Building Bazley's bound for ¹Σ⁺, ³Σ⁺ and ³Π in BeLiH⁶⁺ (line with spacings R and 2R, R = 1 bohr)

Two electrons move in the continuum around fixed nuclei: Li, Be and H lie on a line in that order, with spacings R and 2R, where R = 1. In atomic units Ĥ = h₁ + h₂ + 1/r₁₂, with h = −∇²/2 − 3/r_Li − 4/r_Be − 1/r_H. Energies omit the nuclear repulsion, 12/1 + 4/2 + 3/3 = 15. The point group is C∞v, of whose rotations about the z axis only multiples of 45° are used to sort the states. In each of the sectors ¹Σ⁺ (totally symmetric), ³Σ⁺ and ³Π (transforming like x), the levels are E₀ ≤ E₁ ≤ …, with each multiplet counted once. Which configurations carry the lower bound on E₀?

Bounds are rounded outwards (lower ones down, upper ones up). Gaps and percentages come from the printed numbers.

The states of h below −2.48 are counted by the eigenvalues above 1 of its Birman–Schwinger kernel. Expanding that in 1518 Sturmians, with a bound on the rest, shows that eigenvalue number 15 is at most 0.955, so there are only 14: 6×σ + 3×π + δ. Gaussian orbitals |i⟩ approximate those, and 3×σ + 2×π more, marked °, allow for correlation. Bounds on their residuals prove h ≥ Σ eᵢ|i⟩⟨i| − 2.48(1 − P), where P projects on all 21. These are the main ones used below, with their radius about the centre of charge, their mean inverse distance from each kind of centre (which shows where they sit) and their e:

orbital | √⟨r²⟩ | ⟨1/r_Li⟩ | ⟨1/r_Be⟩ | ⟨1/r_H⟩ | e
1σ | 0.469 | 1.17 | 3.81 | 0.48 | −11.642
2σ | 0.950 | 3.02 | 1.38 | 0.36 | −8.408
1π | 1.08 | 0.98 | 1.17 | 0.42 | −4.958
3σ | 1.39 | 0.63 | 1.11 | 0.69 | −4.404
5σ | 1.9 | 0.94 | 0.71 | 0.45 | −3.402
2π | 1.6 | 0.82 | 0.79 | 0.44 | −3.239
6σ | 2.3 | 0.55 | 0.68 | 1.09 | −2.764
3π | 2.3 | 0.53 | 0.63 | 0.39 | −2.607
7σ° | 1.2 | 2.01 | 2.42 | 0.41 | −1.744
4π° | 1.4 | 1.52 | 1.00 | 0.40 | −1.378
8σ° | 1.5 | 1.38 | 1.62 | 0.44 | −1.239
9σ° | 1.4 | 1.79 | 2.01 | 0.49 | −0.717
5π° | 1.5 | 0.84 | 1.78 | 0.43 | −0.654

Without repulsion a configuration has its bare energy, the sum of its e. A state with an electron outside P is only known to lie above −11.642 − 2.48 = −14.122, a ceiling on every bound from these orbitals. Bazley's projection restores part of the repulsion: by Cauchy–Schwarz, 1/r₁₂ is at least the operator that is (Q r₁₂ Q)⁻¹ on a set Q of configurations and 0 elsewhere, so that replacement lowers every level. A bound is set either by an eigenvalue of the matrix inside Q or by something left outside. Q starts from the lowest configuration. Each later step adds the lowest one outside if that holds the bound down, and otherwise the one that gains most at that step. The first few give a certificate: with their bare energies D on a diagonal and a rounded matrix M ≥ Q r₁₂ Q, completing squares in D + M⁻¹ − x leaves as many negative ones as there are eigenvalues below x. That is done with the exact M⁻¹ and shown rounded, without terms under 0.0005, and rounding M and x can leave it a little below the table's row for the same configurations. The conclusions use each table's last row, and not these short certificates.

¹Σ⁺ has 9·10/2 (σ⊗σ) + 5·6/2 (π⊗π) + 1·2/2 (δ⊗δ) = 61 configurations. From above, 256 correlated Gaussians give −21.1293, which leaves 2.1547 to recover from bare (1σ)².

added to Q | its bare energy | bound set by | E₀ ≥ | recovered
(1σ)² | −11.642 − 11.642 = −23.284 | Q's matrix | −21.584 | 78.9%
1σ 2σ | −11.642 − 8.408 = −20.050 | Q's matrix | −21.538 | 81.0%
1σ 3σ | −11.642 − 4.404 = −16.046 | Q's matrix | −21.502 | 82.7%
1σ 7σ° | −11.642 − 1.744 = −13.386 | Q's matrix | −21.471 | 84.1%
1σ 9σ° | −11.642 − 0.717 = −12.359 | Q's matrix | −21.448 | 85.2%
1σ 6σ | −11.642 − 2.764 = −14.406 | Q's matrix | −21.419 | 86.6%
(2σ)² | −8.408 − 8.408 = −16.816 | Q's matrix | −21.406 | 87.2%
all 61 |  | Q's matrix | −21.303 | 91.9%

For the first three, with x = −21.506:

rows of M | rows of M⁻¹, to four decimals | diagonal of D + M⁻¹ − x
0.589  −0.158  −0.138 | 1.8191  0.2988  0.1754 | 0.0411
−0.158  0.926  0.061 | 0.2988  1.1323  −0.0210 | 2.5883
−0.138  0.061  1.327 | 0.1754  −0.0210  0.7728 | 6.2328

The quadratic form is about 6.233(v₃ + 0.028v₁ − 0.003v₂)² + 2.588(v₂ + 0.116v₁)² + 0.0015v₁². Outside Q nothing is below (2σ)² at −16.816, so E₀ ≥ −21.506, against the table's −21.502.

³Σ⁺ has 9·8/2 (σ⊗σ) + 5·4/2 (π⊗π) = 46 configurations. From above, 256 correlated Gaussians give −19.0388, which leaves 1.0112 to recover from bare 1σ 2σ.

added to Q | its bare energy | bound set by | E₀ ≥ | recovered
1σ 2σ | −11.642 − 8.408 = −20.050 | Q's matrix | −19.136 | 90.4%
1σ 5σ | −11.642 − 3.402 = −15.044 | Q's matrix | −19.124 | 91.6%
1σ 8σ° | −11.642 − 1.239 = −12.881 | Q's matrix | −19.110 | 93.0%
2σ 3σ | −8.408 − 4.404 = −12.812 | Q's matrix | −19.102 | 93.8%
2σ 8σ° | −8.408 − 1.239 = −9.647 | Q's matrix | −19.095 | 94.4%
2σ 5σ | −8.408 − 3.402 = −11.810 | Q's matrix | −19.089 | 95.0%
2σ 6σ | −8.408 − 2.764 = −11.172 | Q's matrix | −19.084 | 95.5%
all 46 |  | Q's matrix | −19.056 | 98.3%

For the first three, with x = −19.112:

rows of M | rows of M⁻¹, to four decimals | diagonal of D + M⁻¹ − x
1.095  −0.173  −0.110 | 0.9440  0.1174  0.1211 | 0.0060
−0.173  1.885  −0.479 | 0.1174  0.5989  0.2268 | 4.6669
−0.110  −0.479  1.322 | 0.1211  0.2268  0.8487 | 7.0797

The quadratic form is about 7.080(v₃ + 0.017v₁ + 0.032v₂)² + 4.660(v₂ + 0.024v₁)² + 0.0011v₁². Outside Q nothing is below 1σ 3σ at −16.046, so E₀ ≥ −19.112, against the table's −19.110.

³Π has 9·5 (σ⊗π) + 5·1 (π⊗δ) = 50 configurations. From above, 256 correlated Gaussians give −15.6042, which leaves 0.9958 to recover from bare 1σ 1π.

added to Q | its bare energy | bound set by | E₀ ≥ | recovered
1σ 1π | −11.642 − 4.958 = −16.600 | Q's matrix | −15.722 | 88.2%
1σ 3π | −11.642 − 2.607 = −14.249 | Q's matrix | −15.699 | 90.5%
1σ 5π° | −11.642 − 0.654 = −12.296 | Q's matrix | −15.676 | 92.8%
1π 3σ | −4.958 − 4.404 = −9.362 | Q's matrix | −15.669 | 93.5%
2σ 2π | −8.408 − 3.239 = −11.647 | Q's matrix | −15.665 | 93.9%
1σ 2π | −11.642 − 3.239 = −14.881 | Q's matrix | −15.662 | 94.2%
2σ 4π° | −8.408 − 1.378 = −9.786 | Q's matrix | −15.659 | 94.5%
all 50 |  | Q's matrix | −15.630 | 97.4%

For the first three, with x = −15.677:

rows of M | rows of M⁻¹, to four decimals | diagonal of D + M⁻¹ − x
1.139  −0.289  −0.144 | 0.9445  0.1717  0.1816 | 0.0215
−0.289  2.168  −0.547 | 0.1717  0.5489  0.2567 | 1.9769
−0.144  −0.547  1.266 | 0.1816  0.2567  0.9215 | 4.3025

The quadratic form is about 4.302(v₃ + 0.042v₁ + 0.060v₂)² + 1.962(v₂ + 0.082v₁)² + 0.0006v₁². Outside Q nothing is below 1σ 2π at −14.881, so E₀ ≥ −15.677, against the table's −15.676.

Taking out of the full Q every configuration with an orbital of one symmetry lowers the bounds by:

orbitals | ¹Σ⁺ | ³Σ⁺ | ³Π
σ | 1.981 (to bare (1σ)²) | 0.994 (to bare 1σ 2σ) | 0.970 (to bare 1σ 1π)
π | 0.045 | 0.005 | 0.970 (to bare 1σ 1π)
δ | under 0.001 | unused | 0.004

The full bounds took 9.4 s. In the vector that attains each (uncertified), the slack comes from the projected repulsion and from replacing h by e. Those two parts reach from the unrounded bound up to that vector's own true energy, and so need not add up to the gap to the Gaussians' upper bound. That gap is also given relative to the ionization energy (the ion's ground energy, from a separate trial function, less this level's upper bound: −11.639 + 21.129 = 9.490 for ¹Σ⁺, −11.639 + 19.038 = 7.399 for ³Σ⁺, −11.639 + 15.604 = 3.965 for ³Π).

sector | leading weights | true − projected repulsion | ⟨h₁ + h₂⟩ − bare | gap
¹Σ⁺ | (1σ)² 0.973, 1σ 2σ 0.021, 1σ 3σ 0.0022 | 2.0454 − 1.8622 = 0.1832 | 0.0114 | 0.1737 (1.8%)
³Σ⁺ | 1σ 2σ 0.998, 1σ 5σ 0.00075, 1σ 8σ° 0.00030 | 0.9933 − 0.9814 = 0.0119 | 0.0055 | 0.0172 (0.23%)
³Π | 1σ 1π 0.987, 1σ 3π 0.0080, 1σ 2π 0.0022 | 0.9568 − 0.9338 = 0.0230 | 0.0081 | 0.0258 (0.65%)